Delsarte–Yudin bounds for 14 axes on ℝP² with the long-range repulsion −√r

N = 14 undirected axes in ℝ³ act as classical particles. Two at an angle θ have the distance r = sin θ. The energy E sums −√r over all 91 pairs, and E₀ is its minimum.

Bounds are rounded outwards (lower ones down, upper ones up). Gaps come from the printed bounds, and shares of the gap are rounded so that they add up.

With t = cos²θ, a pair has f(t) = −(1 − t)^(1/4). The zonal polynomials of ℝP² are P₁ = (3t − 1)/2, P₂ = (35t² − 30t + 3)/8, P₃ = (231t³ − 315t² + 105t − 5)/16, P₄ = (6435t⁴ − 12012t³ + 6930t² − 1260t + 35)/128, … By the addition theorem, each structure factor S_k = 1 + (1/7) Σ_pairs P_k(t) is a sum of squares. For h = Σ c_k P_k,
E = 98 c₀ − 7 h(1) + Σ_pairs (f − h) + 7 Σ_(k≥1) c_k S_k,
so E₀ ≥ 98 c₀ − 7 h(1) if h ≤ f and c₁, c₂, … ≥ 0.

Where should h touch f? The uniform moments are ⟨t^j⟩ = 1/3, 1/5, 1/7, 1/9, … If S₁ to S_m vanished, a particle's 13 partners would have Σ t^j = 14⟨t^j⟩ − 1 = 11/3, 9/5, 1, 5/9, … up to j = m. Rule m, the Gauss or Radau quadrature for these sums, puts w partners at each root t of a polynomial. As f's derivatives are nonnegative, its Hermite interpolant there is an h ≤ f. Each has c_k ≥ 0, and proves E₀ ≥ 7 Σ w f. The last column is the rule's own 1 + Σ w P_(m+1)(t), which no real configuration can make negative. All entries are calculated from the unrounded t and w.
m | polynomial | t (w) | f(t) | lower bound | S_(m+1)
1 | 39t − 11 | 11/39 (13) | −0.9205 | −83.77 | −3.4
2 | t(55t − 27) | 0 (5.53), 0.491 (7.47) | −1.000, −0.8447 | −82.880 | −1.7
3 | 70t² − 45t + 3 | 0.076 (7.54), 0.567 (5.46) | −0.9806, −0.8110 | −82.7528 | 0.51
At m = 4, the rule has a root outside (0, 1). Rule 3 has S₅ = 4.3, S₆ = −1.1, S₇ = 0.62, S₈ = 0.90, S₉ = 1.6.

For an explicit h of degree 3, round the nodes to 0.1, 0.1, 0.55, 0.55 (doubled where h is tangent). Calculated unrounded and shown to 6 decimals, f's divided differences are
order 0: −0.974004, −0.974004, −0.819036, −0.819036
order 1: 0.270557, 0.344372, 0.45502
order 2: 0.164035, 0.245884
order 3: 0.181888
h = −0.974004 + 0.270557(t − 0.1) + 0.164035(t − 0.1)² + 0.181888(t − 0.1)²(t − 0.55)
= −1.000419 + 0.259576t + 0.027619t² + 0.181888t³
= −0.882386 + 0.275446 P₁ + 0.063005 P₂ + 0.012598 P₃.
Here f − h = (t − 0.1)²(t − 0.55)² f⁽⁴⁾(ξ)/24 ≥ 0, h(1) = −0.531337 and E₀ ≥ −82.755.

Rule 3 violates S₆ ≥ 0. Linear programs go further, with h ≤ f proved in interval arithmetic.
degree | k > 3 held at S_k ≈ 0 | nearest shells t (w) with w ≥ 0.01, uncertified | lower bound | next S_k ≤ −0.002 (k ≤ 16) | seconds
6 | 6 | 0 (1.38), 0.1 (6.31), 0.572 (5.31) | −82.7494 | S₇ = −0.59 | 0.06
7 | 6, 7 | 0.042 (4.59), 0.151 (3.22), 0.575 (5.19) | −82.7477 | S₁₅ = −0.51 | 0.06
15 | 6, 7, 15 | 0.077 (1.99), 0.161 (2.59), 0.575 (5.19) | −82.7477 | – | 0.07

The best of 1000 numerical descents has, numerically, the point group C2h, 8 kinds of site and the Delaunay coordinations 5 (×6), 6 (×8), with t from 0.001 to 0.663. Its verified energy gives −82.7477 ≤ E₀ ≤ −82.7309. Random positions average −79.536, so the correlation energy (the amount that the upper bound saves) is 3.195. Relative to the correlation energy, the gap is 33% at degree 1, 4.7% at 2, 0.69% at 3, 0.58% at 6, 0.53% at 7 and 0.53% at 15.

Of the remaining gap of 0.0168, Σ (f − h) supplies 54.7% (all shares are uncertified, and from unrounded values). Here the trial's pairs are assigned to the relaxed optimum's nearest shell in t:
r | partners, relaxed | partners, trial | share of gap
0.652 | 5.19 | 5 | 48.0%
0.916 | 2.59 | 2 | 6.0%
0.961 | 1.99 | 3 | under 0.1%
0.982 | 3.24 | 3 | 0.7%
The S_k supply 45.3%, with 0.9% from those that the next table leaves out. Forbidding P_k at degree 15 adds the last column to the relative gap. A 0 means zero within the solvers' tolerance.
k | c_k | relaxed S_k | trial S_k | share of gap | loss
1 | 0.275 | 0 | 0.00014 | 1.7% | 226%
2 | 0.0628 | 0 | 0.0010 | 2.6% | 26%
3 | 0.0122 | 0 | 0.016 | 8.4% | 3.7%
4 | 0 | 0.75 | 1.2 | 0% | 0
5 | 0 | 3.5 | 2.5 | 0% | 0
6 | 0.000989 | 0 | 0.49 | 20.4% | 0.081%
7 | 0.000527 | 0 | 0.51 | 11.3% | 0.040%

No slack term can exceed the gap, so a ground state has every r ≥ 0.42 (by interval bounds on the last f − h; the trial's least is 0.581) and S₁ ≤ 0.0168/(7c₁) ≤ 0.0088.